Making a bootstrap see the offset charge of a loop of three Josephson junctions

Superconducting islands 1 and 2 and the ground, 0, are joined by the junctions 1–0, 1–2 (flux phase π) and 2–0. A junction of the default area, 1, has capacitance C and Josephson energy 0.5, in units of e²/2C. A further capacitance 0.5C joins 1–2. H = 4(n − g)ᵀc⁻¹(n − g) + V, where c is the capacitance matrix in units of C, nⱼ = −i ∂/∂φⱼ counts Cooper pairs, with no cut-off, the offset charges are g = (0.5, 0.75), and
  V = −0.5 cos φ₁ − 0.5 cos φ₂ + 0.5 cos(φ₁ − φ₂).
Bound the ground energy E₀.

Bounds, including those on the charging energy, ε and the shift, are rounded outwards (lower ones down, upper ones up). Gaps and percentages come from the printed numbers.

Here c = [2.5, −1.5; −1.5, 2.5], so the charging energy at g = 0 is 2.5n₁² + 3n₁n₂ + 2.5n₂². With the offsets it is 2.5n₁² + 3n₁n₂ + 2.5n₂² − 4.75n₁ − 5.25n₂ + 3.15625. With uⱼ = exp(iφⱼ), n − g has the same commutators as n, so squares alone can't prove more than the ground energy at g = 0. But charges are integers, which makes each of these products P nonnegative:
  n₁(n₁ − 1), n₂(n₂ − 1), (n₁ + n₂ − 1)(n₁ + n₂ − 2), (n₁ − n₂)(n₁ − n₂ + 1)

Subtracting
  n₁(n₁ − 1) + 0.2n₂(n₂ − 1) + 0.5(n₁ + n₂ − 1)(n₁ + n₂ − 2)
leaves the charging energy n₁² + 2n₁n₂ + 1.8n₂² − 2.25n₁ − 3.55n₂ + 2.15625, which is at least 0.3625 for all real n. Its offset can only raise the energy, so E₀ ≥ 0.3625 + min ε, where ε is the local energy of any exp F under n₁² + 2n₁n₂ + 1.8n₂² + V. Take
  F = 0.3 cos φ₁ + 0.21 cos φ₂ − 0.35 cos(φ₁ − φ₂)
  ∂₁F = −0.3 sin φ₁ + 0.35 sin(φ₁ − φ₂)
  ∂₂F = −0.21 sin φ₂ − 0.35 sin(φ₁ − φ₂)
  ε = −0.13369 − 0.1412 cos φ₁ − 0.122 cos φ₂ + 0.045 cos 2φ₁ + 0.063 cos(φ₁ + φ₂) + 0.157 cos(φ₁ − φ₂) + 0.03969 cos 2φ₂ − 0.0588 cos(φ₁ − 2φ₂) + 0.049 cos(2φ₁ − 2φ₂)
A sum of squares proves ε ≥ −0.32, so E₀ ≥ 0.0425. On the charge states (−1, 2), (0, 1), (0, 2), (1, 0), (1, 1),
  H = [3.90625, 0.25, −0.25, 0, 0; 0.25, 0.40625, −0.25, 0.25, −0.25; −0.25, −0.25, 2.65625, 0, 0.25; 0, 0.25, 0, 0.90625, −0.25; 0, −0.25, 0.25, −0.25, 1.15625],
and the vector (−0.06, 1, 0.08, −0.32, 0.17) gives E₀ ≤ 0.250.

Level L imposes ⟨O†O⟩ ≥ 0 on products of up to L of V's exponentials, or up to L − 1 and one charge, and ⟨O†PO⟩ ≥ 0 on products of up to L − 1. The duals are checked exactly. The gap is the distance to the best upper bound, relative to the shift E₀(g) − E₀(0) ≈ 0.354.

L | free moments | lower bound without P | with P | gap | seconds
1 | 20 | −0.21 | 0.06 | 0.46 | 0.03
2 | 98 | −0.1305 | 0.2220 | 0.0061 | 0.3
3 | 248 | −0.129565 | 0.224147 | 7.9×10⁻⁵ | 7

A trial state with all |nⱼ| ≤ 15 gives E₀ ≤ 0.224175. At g = 0, the last bound without P and a similar trial state put E₀(0) in [−0.129565, −0.129549], so the shift lies in [0.353696, 0.353740]. At level 2 the heaviest term with P is about 0.82 O†PO, with P = (n₁ + n₂ − 1)(n₁ + n₂ − 2) and O ≈ 1 − 0.1u₂⁻¹ − 0.1u₁⁻¹ − 0.1u₁u₂⁻¹ − 0.1u₁⁻¹u₂, rounded to tenths and without any smaller terms.

kept at level 2 (selected cases) | lower bound | part of the full gain
no P | −0.1305 | 0%
only ⟨P⟩ ≥ 0 | 0.1451 | 78.2%
only single islands' P | 0.1628 | 83.2%
only P = n₁(n₁ − 1) | 0.1492 | 79.3%
only P = n₂(n₂ − 1) | −0.0404 | 25.6%
only P = (n₁ + n₂ − 1)(n₁ + n₂ − 2) | −0.0158 | 32.5%
everything | 0.2220 | 100%

The last optimum without P has ⟨n⟩ = g, and its least ⟨P⟩ is ⟨n₁(n₁ − 1)⟩ = −0.22, which no integer charge allows.

As the first offset varies, with the products P shifted to follow it:

g₁ | E₀, from level 2 and a trial state
0 | [0.0120, 0.0137]
0.2 | [−0.0355, −0.0338]
0.4 | [0.0949, 0.0970]
0.6 | [0.3756, 0.3793]
0.8 | [0.2293, 0.2316]